LiH₄⁶⁺ as an even chain of five: a lower bound from the local energy of a combination of Slater functions

An electron moves around these fixed nuclei, with positions (x, y, z) in bohr:
  1: charge 3 at (0, 0, −0.32)
  2: charge 1 at (0, 0, 0.68)
  3: charge 1 at (0, 0, 1.68)
  4: charge 1 at (0, 0, 2.68)
  5: charge 1 at (0, 0, 3.68)
E is the ground-state energy. In atomic units, without the constant repulsion between the nuclei, H = −∇²/2 + V, where V is the sum over the nuclei of −(charge)/(distance from the nucleus). Write Δ for ∇².
A variational calculation with many Gaussians gives E ≈ −6.642 (computed). The task is to prove a lower bound without a basis set.

Terms that are alike share a coefficient, and are written as sums:
  Σ is over all the nuclei
  Σ_A is over nucleus 1
  Σ_B is over nucleus 2
  Σ_D is over nucleus 4
  Σ_K is over the pair (1, 2), 1.0 apart
  Σ_L is over the pair (2, 3), 1.0 apart
  Σ_M is over the pair (3, 4), 1.0 apart
  Σ_N is over the pair (4, 5), 1.0 apart
Inside a sum, a is the electron's distance from the first nucleus and b from the second. So |∇a| = 1 and Δa = 2/a, and c = ∇a·∇b is the cosine of the angle between the directions to the two nuclei. Also r² = x² + y² + z².

For a positive function P, which may have cusps but no kink across a surface, the local energy of φ = P is
  W = Hφ/φ = V − ΔP/(2P).
For any state ψ, integration by parts gives ⟨ψ|H − W|ψ⟩ = ∫|∇ψ − ψ∇φ/φ|²/2 ≥ 0, so E ≥ inf W (Barta's inequality). If P is a linear combination of fixed functions, W ≥ a given bound is one linear constraint on the coefficients for each point, so the best bound comes from linear programs, and needs no integrals. Only a few constraints are active. Adding a multiple of f to P changes W at the rate ((V − W)f − Δf/2)/P. The sum of these rates, weighted by the active constraints' Lagrange multipliers, is the rate at which the best bound starts to change, so it gives the coefficient's sign. The exception is an f that outgrows P far away, as a negative coefficient would then make P negative. Limits are for ε → 0⁺. Where W diverges, the constraint is that its leading coefficient is not negative, and the rates are those of that coefficient. The rates use the printed coefficients. Multipliers and optimized values are only computed. The multipliers add up to 1, apart from those where W diverges, and negligible ones are left out. “Proved” means that P > 0 and W ≥ the bound were verified for all configurations by interval arithmetic on boxes, with 1/r as a coordinate far away, and with each pole bounded through its coefficient. Proved bounds are rounded down, and the gaps and their percentages come from the bounds and E as printed.

Far away, W tends to −k²/2 if P falls off as exp(−kr), so the bound can only approach E if k ≤ √(−2E) ≈ 3.64. Start with equal orbitals on all the nuclei, P = Σ(exp(−3.3a)). At a nucleus, W has a pole with coefficient 3.3/P minus the charge. For one nucleus of each kind:
  nucleus 1: P ≈ 1.038, coefficient 0.179
  nucleus 2: P ≈ 1.075, coefficient 2.070
  nucleus 3: P ≈ 1.076, coefficient 2.067
  nucleus 4: P ≈ 1.075, coefficient 2.070
  nucleus 5: P ≈ 1.038, coefficient 2.179
No pole is negative, and E ≥ −8.7 is proved, which leaves a gap of 2.1 to the computed E. W is lowest at (0, 0, 0.07), 0.39 from nucleus 1, which is constraint (1).

Each new term comes from a scan of simple ones, with exponents and constants sized from the variational calculation. Every candidate in turn is added, with all the coefficients roughly optimized, and is set aside if that fails or makes them very large. One of the rest is picked by how close its bound comes to the computed E, with a penalty for a long formula. The other candidates shown are sampled afterwards, favouring those that gain, but leaving out any that beat it or nearly tie. Pairs of the candidates shown are tried too, though some may be skipped. A pair is kept only if it looks clearly better than those tried that include the term picked and have no tiny coefficient. The search also tries dropping a term that it added earlier. These tries are reported only when they are adopted.

Round 1. About 160 candidates are tried for a term βf, including these:
  f = Σ_D(exp(−6a)), Δf = Σ_D((36 − 12/a) exp(−6a)).
  f = Σ_K(exp(−2.64a − 0.66b)), Δf = Σ_K((−5.28/a − 1.32/b + 0.4356(17 + 8c)) exp(−2.64a − 0.66b)).
  f = Σ_A(a³ exp(−3.3a)), Δf = Σ_A((12a − 26.4a² + 10.89a³) exp(−3.3a)). It outgrows P far away, so β ≥ 0.
  f = Σ_B(exp(−3.3a)/(1 + a)), Δf = Σ_B((−6.6/(a(1 + a)) + 10.89/(1 + a) − 2/(a(1 + a)²) + 6.6/(1 + a)² + 2/(1 + a)³) exp(−3.3a)).
  f = Σ_K(exp(−3.3b)/(0.5 + a)), Δf = Σ_K((−6.6/(b(0.5 + a)) + 10.89/(0.5 + a) − 2/(a(0.5 + a)²) + 6.6c/(0.5 + a)² + 2/(0.5 + a)³) exp(−3.3b)).
With all the coefficients optimized again:
  f | rate at (1) | best β | bound
  Σ_D(exp(−6a)) | −0.0000067 | no gain (meaning under about 1% of what is left to gain)
  Σ_K(exp(−2.64a − 0.66b)) | 2.3 | 0.99 | −7.26
  Σ_A(a³ exp(−3.3a)) | −0.51 | no gain
  Σ_B(exp(−3.3a)/(1 + a)) | −0.68 | −0.67 | −8.13
  Σ_K(exp(−3.3b)/(0.5 + a)) | 1.2 | 0.98 | −8.18
Keep Σ_K(exp(−2.64a − 0.66b)), so that P = Σ(exp(−3.3a)) + β Σ_K(exp(−2.64a − 0.66b)).
With β = 0.99, E ≥ −7.27 is proved, which leaves a gap of 0.63.
At the optimum, the active constraints are:
  (1) (0.33, 0, 0.09), 0.53 from nucleus 1: multiplier 1
  (2) (ε, 0, −0.32), on nucleus 1: the coefficient of 1/ε in W, multiplier 5.2

Round 2. About 160 candidates are tried for a term γf, including these:
  f = Σ_L(exp(−1.65a − 1.65b)/(a + b)), Δf = Σ_L((−3.3/(a(a + b)) − 3.3/(b(a + b)) + 5.445(1 + c)/(a + b) − 2/(a(a + b)²) − 2/(b(a + b)²) + 6.6(1 + c)/(a + b)² + 4(1 + c)/(a + b)³) exp(−1.65a − 1.65b)).
  f = Σ_B(exp(−3.3a)/(1 + a)).
  f = Σ_L(ab exp(−3a − 3b)), Δf = Σ_L((2a/b + 2b/a − 6a(2 + c) − 6b(2 + c) + 2c + 18ab(1 + c)) exp(−3a − 3b)).
  f = Σ_B(exp(−6a)), Δf = Σ_B((36 − 12/a) exp(−6a)).
  f = Σ_L((a² − b²) exp(−6a)), Δf = Σ_L((−36a + 12b²/a + 36a² − 36b² + 24bc) exp(−6a)).
With all the coefficients optimized again:
  f | rates at (1), (2) | weighted sum | best γ | bound
  Σ_L(exp(−1.65a − 1.65b)/(a + b)) | −0.12, −0.0046 | −0.14 | −0.21 | −7.23
  Σ_B(exp(−3.3a)/(1 + a)) | −0.46, −0.036 | −0.65 | −0.67 | −6.97
  Σ_L(ab exp(−3a − 3b)) | −0.0090, −0.00048 | −0.011 | −2.6 | −7.23
  Σ_B(exp(−6a)) | −0.40, −0.0048 | −0.42 | −0.44 | −7.12
  Σ_L((a² − b²) exp(−6a)) | 0.47, 0.014 | 0.54 | 0.44 | −7.07
Keep Σ_B(exp(−3.3a)/(1 + a)), so that P = Σ(exp(−3.3a)) + β Σ_K(exp(−2.64a − 0.66b)) + γ Σ_B(exp(−3.3a)/(1 + a)).
With γ = −0.66 and β = 1.03, E ≥ −6.97 is proved, which leaves a gap of 0.33.
At the optimum, the active constraints are:
  (1) (0.61, 0, 0.07), 0.72 from nucleus 1: multiplier 0.72
  (2) (0, 0, −0.46), 0.14 from nucleus 1: multiplier 0.28
  (3) (ε, 0, 0.68), on nucleus 2: the coefficient of 1/ε in W, multiplier 0.049

Round 3. About 160 candidates are tried for a term δf, including these:
  f = Σ_K((a² − b²) exp(−6a)), Δf = Σ_K((−36a + 12b²/a + 36a² − 36b² + 24bc) exp(−6a)).
  f = Σ_B(exp(−10a)), Δf = Σ_B((100 − 20/a) exp(−10a)).
  f = Σ_B(exp(−6a)).
  f = Σ_D(exp(−3.3a)), Δf = Σ_D((10.89 − 6.6/a) exp(−3.3a)).
  f = Σ_N((a − b)² exp(−1.65a − 1.65b)), Δf = Σ_N((4(a − b)/a − 3.3(a − b)²/a − 4(a − b)/b − 3.3(a − b)²/b + 4(1 − c) + 5.445(1 + c)(a − b)²) exp(−1.65a − 1.65b)).
With all the coefficients optimized again:
  f | rates at (1), (2), (3) | weighted sum | best δ | bound
  Σ_K((a² − b²) exp(−6a)) | 0.50, −10, −0.0053 | −2.4 | −0.049 | −6.91
  Σ_B(exp(−10a)) | −0.031, −0.00066, 18 | 0.86 | 0.20 | −6.88
  Σ_B(exp(−6a)) | −0.27, −0.032, 10 | 0.29 | 0.38 | −6.86
  Σ_D(exp(−3.3a)) | −0.0025, −0.00067, −0.0029 | −0.0021 | no gain
  Σ_N((a − b)² exp(−1.65a − 1.65b)) | −0.00047, −0.00013, −0.00056 | −0.00040 | no gain
Keep Σ_B(exp(−6a)), so that P = Σ(exp(−3.3a)) + β Σ_K(exp(−2.64a − 0.66b)) + γ Σ_B(exp(−3.3a)/(1 + a)) + δ Σ_B(exp(−6a)).
With δ = 0.38, γ = −1.24 and β = 1, E ≥ −6.87 is proved, which leaves a gap of 0.23.
At the optimum, the active constraints are:
  (1) (0.65, 0, 0.12), 0.78 from nucleus 1: multiplier 0.67
  (2) (0, 0, −0.54), 0.22 from nucleus 1: multiplier 0.3
  (3) (0, 0, 0.94), 0.26 from nucleus 2: multiplier 0.03
  (4) (ε, 0, 0.68), on nucleus 2: the coefficient of 1/ε in W, multiplier 0.0081

Round 4. So far k = 3.3. Try other values in P = Σ(exp(−ka)) + β Σ_K(exp(−0.8ka − 0.2kb)) + γ Σ_B(exp(−ka)/(1 + a)) + δ Σ_B(exp(−6a)), optimizing the coefficients for each:
  k = 2.6: −12.322
  k = 2.9: −9.143
  k = 3.1: −7.574
  k = 3.3: −6.860
  k = 3.4: −7.003
  k = 3.6: −7.517
So k stays at 3.3.

Round 5. About 160 candidates are tried for a term ηf, including these:
  f = exp(−3.3√(0.5 + r²)), Δf = (10.89r²/(0.5 + r²) + 3.3r²/((0.5 + r²)√(0.5 + r²)) − 9.9/√(0.5 + r²)) exp(−3.3√(0.5 + r²)).
  f = Σ_M((a + b)² exp(−1.65a − 1.65b)), Δf = Σ_M((4(a + b)/a − 3.3(a + b)²/a + 4(a + b)/b − 3.3(a + b)²/b + 4(1 + c) − 13.2(1 + c)(a + b) + 5.445(1 + c)(a + b)²) exp(−1.65a − 1.65b)). It outgrows P far away, so η ≥ 0.
  f = Σ_K(b exp(−3.3a)), Δf = Σ_K((2/b − 6.6b/a + 10.89b − 6.6c) exp(−3.3a)). It outgrows P far away, so η ≥ 0.
  f = Σ_L((a² − b²) exp(−6a)).
With all the coefficients optimized again:
  f | rates at (1), (2), (3), (4) | weighted sum | best η | bound
  exp(−3.3√(0.5 + r²)) | 0.57, −0.41, −0.17, −0.14 | 0.25 | 0.26 | −6.797
  Σ_M((a + b)² exp(−1.65a − 1.65b)) | −0.070, −0.054, −0.37, −0.23 | −0.076 | no gain
  Σ_K(b exp(−3.3a)) | −0.36, 2.4, −0.12, −0.13 | 0.47 | 0.18 | −6.825
  Σ_L((a² − b²) exp(−6a)) | 0.48, 0.056, 9.8, −17 | 0.49 | 0.014 | −6.855
Keep exp(−3.3√(0.5 + r²)), so that P = Σ(exp(−3.3a)) + β Σ_K(exp(−2.64a − 0.66b)) + γ Σ_B(exp(−3.3a)/(1 + a)) + δ Σ_B(exp(−6a)) + η exp(−3.3√(0.5 + r²)).
With η = 0.26, δ = 0.38, γ = −1.24 and β = 0.68, E ≥ −6.8 is proved, which leaves a gap of 0.16.
At the optimum, the active constraints are:
  (1) (0.33, 0, −0.36), 0.33 from nucleus 1: multiplier 0.75
  (2) (0.51, 0, −0.05), 0.58 from nucleus 1: multiplier 0.19
  (3) (0, 0, 0.95), 0.27 from nucleus 2: multiplier 0.03
  (4) (0, 0, −0.54), 0.22 from nucleus 1: multiplier 0.03

Round 6. About 160 candidates are tried for a term ζf, including these:
  f = Σ_L(b² exp(−3.3a)), Δf = Σ_L((6 − 6.6b²/a + 10.89b² − 13.2bc) exp(−3.3a)). It outgrows P far away, so ζ ≥ 0.
  f = Σ_B(a exp(−3.3a)), Δf = Σ_B((2/a − 13.2 + 10.89a) exp(−3.3a)). It outgrows P far away, so ζ ≥ 0.
  f = Σ_N(a exp(−3.3b)), Δf = Σ_N((2/a − 6.6a/b + 10.89a − 6.6c) exp(−3.3b)). It outgrows P far away, so ζ ≥ 0.
  f = Σ_A(exp(−3.3a)), Δf = Σ_A((10.89 − 6.6/a) exp(−3.3a)).
  f = Σ_K(b exp(−3.3a)). It outgrows P far away, so ζ ≥ 0.
  f = Σ_A(exp(−3.3a)/(0.5 + a)), Δf = Σ_A((−6.6/(a(0.5 + a)) + 10.89/(0.5 + a) − 2/(a(0.5 + a)²) + 6.6/(0.5 + a)² + 2/(0.5 + a)³) exp(−3.3a)).
With all the coefficients optimized again:
  f | rates at (1), (2), (3), (4) | weighted sum | best ζ | bound
  Σ_L(b² exp(−3.3a)) | −0.97, 0.066, −9.5, −1.2 | −1.0 | no gain
  Σ_B(a exp(−3.3a)) | −0.26, −0.0000099, 1.9, −0.30 | −0.15 | no gain
  Σ_N(a exp(−3.3b)) | −0.000075, −0.00018, −0.0041, −0.000053 | −0.00022 | no gain
  Σ_A(exp(−3.3a)) | 0.19, −0.24, −0.31, 0.64 | 0.11 | 0.37 | −6.769
  Σ_K(b exp(−3.3a)) | 0.51, −0.61, −0.11, 2.6 | 0.34 | 0.098 | −6.781
  Σ_A(exp(−3.3a)/(0.5 + a)) | −1.2, −1.4, −0.24, 0.70 | −1.2 | −0.014 | −6.786
Keep Σ_A(exp(−3.3a)), so that P = Σ(exp(−3.3a)) + β Σ_K(exp(−2.64a − 0.66b)) + γ Σ_B(exp(−3.3a)/(1 + a)) + δ Σ_B(exp(−6a)) + η exp(−3.3√(0.5 + r²)) + ζ Σ_A(exp(−3.3a)).
With ζ = 0.4, η = 0.5, δ = 0.36, γ = −1.2 and β = 0.77, E ≥ −6.772 is proved, which leaves a gap of 0.13.
At the optimum, the active constraints are:
  (1) (0.36, 0, −0.29), 0.36 from nucleus 1: multiplier 0.63
  (2) (1.11, 0, 1.09), 1.2 from nucleus 2: multiplier 0.32
  (3) (0, 0, 0.99), 0.31 from nucleus 2: multiplier 0.04
  (4) (0.6, 0, 0.18), 0.78 from nuclei 1 and 2: multiplier 0.01
  (5) (ε, 0, 0.68), on nucleus 2: the coefficient of 1/ε in W, multiplier 0.0067

Round 7. About 160 candidates are tried for a term κf, including these:
  f = z² exp(−6√(0.2 + r²)), Δf = (2 + 36r²z²/(0.2 + r²) + 6r²z²/((0.2 + r²)√(0.2 + r²)) − 42z²/√(0.2 + r²)) exp(−6√(0.2 + r²)).
  f = Σ_B(exp(−3.3a)), Δf = Σ_B((10.89 − 6.6/a) exp(−3.3a)).
  f = Σ_B(a exp(−3.3a)). It outgrows P far away, so κ ≥ 0.
  f = Σ_L(exp(−3.3a)/(1 + b)), Δf = Σ_L((−6.6/(a(1 + b)) + 10.89/(1 + b) − 2/(b(1 + b)²) + 6.6c/(1 + b)² + 2/(1 + b)³) exp(−3.3a)).
With all the coefficients optimized again:
  f | rates at (1), (2), (3), (4), (5) | weighted sum | best κ | bound
  z² exp(−6√(0.2 + r²)) | 0.016, −0.0073, −0.00054, −0.026, −0.011 | 0.0074 | 0.45 | −6.766
  Σ_B(exp(−3.3a)) | −0.31, −0.040, 6.1, −0.30, 7.0 | 0.080 | 3.1 | −6.736
  Σ_B(a exp(−3.3a)) | −0.20, 1.3, 2.0, 0.47, −3.1 | 0.35 | 2.9 | −6.728
  Σ_L(exp(−3.3a)/(1 + b)) | −0.12, −0.22, 5.8, −0.25, 3.5 | 0.11 | no gain
Keep Σ_B(a exp(−3.3a)), so that P = Σ(exp(−3.3a)) + β Σ_K(exp(−2.64a − 0.66b)) + γ Σ_B(exp(−3.3a)/(1 + a)) + δ Σ_B(exp(−6a)) + η exp(−3.3√(0.5 + r²)) + ζ Σ_A(exp(−3.3a)) + κ Σ_B(a exp(−3.3a)).
With κ = 3, ζ = 20, η = 8.5, δ = −0.3, γ = 1.1 and β = 11.2, E ≥ −6.729 is proved, which leaves a gap of 0.087.

In all, P = Σ(exp(−3.3a)) + 11.2 Σ_K(exp(−2.64a − 0.66b)) + 1.1 Σ_B(exp(−3.3a)/(1 + a)) − 0.3 Σ_B(exp(−6a)) + 8.5 exp(−3.3√(0.5 + r²)) + 20 Σ_A(exp(−3.3a)) + 3 Σ_B(a exp(−3.3a))
gives E ≥ −6.729. The gap is 1.3% of the binding energy, −E.